³⁴Cl in the d5/2–s1/2–d3/2 shell model with a surface delta force

³⁴Cl is modelled as nine protons and nine neutrons outside an inert ¹⁶O core, in the finite basis of the orbits 0d5/2, 1s1/2 and 0d3/2 at ε = 0, 0.9 and 5.1 MeV. They interact only through the surface delta force −4πA δ(Ω₁₂), with all radial integrals set to 1 and A = 0.7 MeV. Bound the ground-state energy E, the lowest of 6,116 levels.

After allowing for any numerical error, bounds are rounded outwards (lower ones down, upper ones up). Gaps come from the printed numbers.

Diagonal elements of the interaction V, in MeV:
d5/2–d5/2, J = 0…5: −2.10, −1.14, −0.48, −0.64, −0.20, −1.00
d5/2–s1/2, J = 2, 3: −0.56, −1.40 (T = 0) and −0.84, 0 (T = 1)
d5/2–d3/2, J = 1…4: −2.52, −1.00, −0.52, −1.00 (T = 0) and 0, −0.24, 0, −0.80 (T = 1)
s1/2–s1/2, J = 0, 1: −0.70, −0.70
s1/2–d3/2, J = 1, 2: −1.40, −0.84 (T = 0) and 0, −0.56 (T = 1)
d3/2–d3/2, J = 0…3: −1.40, −0.84, −0.28, −0.84
Between J = 0 pairs in d5/2, s1/2, d3/2, V ≈ [−2.10, −1.21, −1.71; −1.21, −0.70, −0.99; −1.71, −0.99, −1.40].

Average over all determinants of protons (d5/2)⁶ (s1/2)² (d3/2)¹, neutrons (d5/2)⁶ (s1/2)² (d3/2)¹. Pair counts times means of the unrounded V, isospin 0 then 1, are 21·(−0.900) + 45·(−0.420) for d5/2–d5/2, 12·(−1.050) + 36·(−0.350) for d5/2–s1/2, 6·(−1.050) + 18·(−0.350) for d5/2–d3/2, 3·(−0.700) + 3·(−0.700) for s1/2–s1/2, 2·(−1.050) + 6·(−0.350) for s1/2–d3/2 and (5/8)·(−0.840) + (3/8)·(−0.467) for d3/2–d3/2. With Σε = 13.8, this centroid, which E can't exceed, is about −70.90.

H is the sum over 153 pairs of V + (ε₁ + ε₂)/17, whose lowest eigenvalues, with their (J, T), are at least −4.000 (0, 1), −3.989 (1, 0), −2.324 (3, 0), −2.216 (2, 1), −2.146 (2, 0), −2.029 (1, 0), −1.001 (5, 0) and −0.778 (4, 1). So E ≥ 153·(−4.000) ≥ −612.00. By Yang's bound one pair state holds at most 18·8/(2·24) = 3 pairs, so filling the multiplets gives E ≥ 9·(−4.000) + 9·(−3.989) + 21·(−2.324) + 45·(−2.216) + 15·(−2.146) + 9·(−2.029) + 33·(−1.001) + 12·(−0.778) ≥ −313.25.

Minimizing ⟨H⟩ over two-body density matrices that obey necessary conditions gives a lower bound. Coupled to good angular momentum, the matrix has 63 entries. D, Q and G require ⟨O†O⟩ ≥ 0 for O = aa, a†a† and a†a, and T1 and T2 require ⟨O†O + OO†⟩ ≥ 0 for a†a†a† and a†a†a, in blocks labelled by the rank and isospin of O. Where a row's optimum clearly violates a block not yet imposed, one is named.
conditions | blocks, largest size | E ≥ | gap | violated eigenvalue | time
D | 10, 5 | −611.90 | 16859% | G(1, 0): −13 | 20 ms
DQ | 20, 5 | −108.70 | 1085% | G(1, 0): −1.7 | 30 ms
DG | 22, 8 | −78.92 | 151% | Q(0, 1): −0.23 | 60 ms
DQG | 32, 8 | −77.54 | 108% | T2(3/2, 1/2): −0.066 | 90 ms
+T1 | 45, 22 | −77.54 | 108% | T2(3/2, 1/2): −0.066 | 0.2 s
+T2 | 60, 66 | −76.30 | 69% | – | 1 s
From above, Hartree–Fock (0.1 s) gives −71.31 and diagonalization (6,116 states, 1 s) gives −74.09. So −76.30 ≤ E ≤ −74.09 MeV, with the lower bound from the +T2 row, whose own certificate isn't printed. Gaps to that upper bound are shares of 3.19 MeV, the trial state's gain below the centroid.

In the trial state, the DQG certificate's squares make up its gap of 3.45 MeV (G 87%, Q 13%). Of its 12 G blocks, these matter most. Listed, from unrounded values, are the lowest eigenvalue at the DQ optimum, the MeV lost if the block is dropped, its squares' value in the trial state, and the main transitions in its leading square.
block | eigenvalue | loss | value | transitions
(1, 0) | −1.70 | 5.3 | 0.14 | 84% d5/2→d5/2, 12% d3/2→d3/2
(0, 1) | 0.42 | 3.4 | 1.13 | 58% d5/2→d5/2, 24% d3/2→d3/2, 18% s1/2→s1/2
(1, 1) | −0.28 | 1.2 | 1.00 | 47% d3/2→d5/2, 25% d5/2→d5/2, 12% s1/2→s1/2
(2, 0) | −1.09 | 0.99 | 0.29 | 36% d3/2→d5/2, 28% d3/2→s1/2, 13% s1/2→d5/2
(3, 0) | −1.70 | 0.52 | 0.22 | 65% d5/2→d5/2, 15% d3/2→d5/2, 7% s1/2→d5/2
(2, 1) | −0.17 | 0.22 | 0.22 | 32% s1/2→d5/2, 30% d3/2→d5/2, 24% d3/2→s1/2

The orbits' occupations (uncertified), and the number of pairs in the fullest J = 0 isotriplet, with I the total spin:
optimum | d5/2 | s1/2 | d3/2 | pairs | ⟨I²⟩
DQ | 10.13 | 3.28 | 4.59 | 16.17 | −118.8
DQG | 11.07 | 3.52 | 3.41 | 3.62 | 0.01
+T1 | 11.07 | 3.52 | 3.41 | 3.62 | 0.01
+T2 | 11.27 | 3.62 | 3.11 | 3.37 | 0.5
Hartree–Fock | 11.97 | 3.92 | 2.11 | 2.98 | 12.5
diagonalization | 11.60 | 3.75 | 2.65 | 3.14 | 0

With ⟨H⟩ ≤ −74.09 added, the last rung proves that the lowest state has, on average, 10.00 to 11.94 nucleons in d5/2, 2.50 to 4.00 in s1/2 and 2.17 to 4.73 in d3/2. So d5/2 holds at least 0.06 fewer than the 12 of simple filling.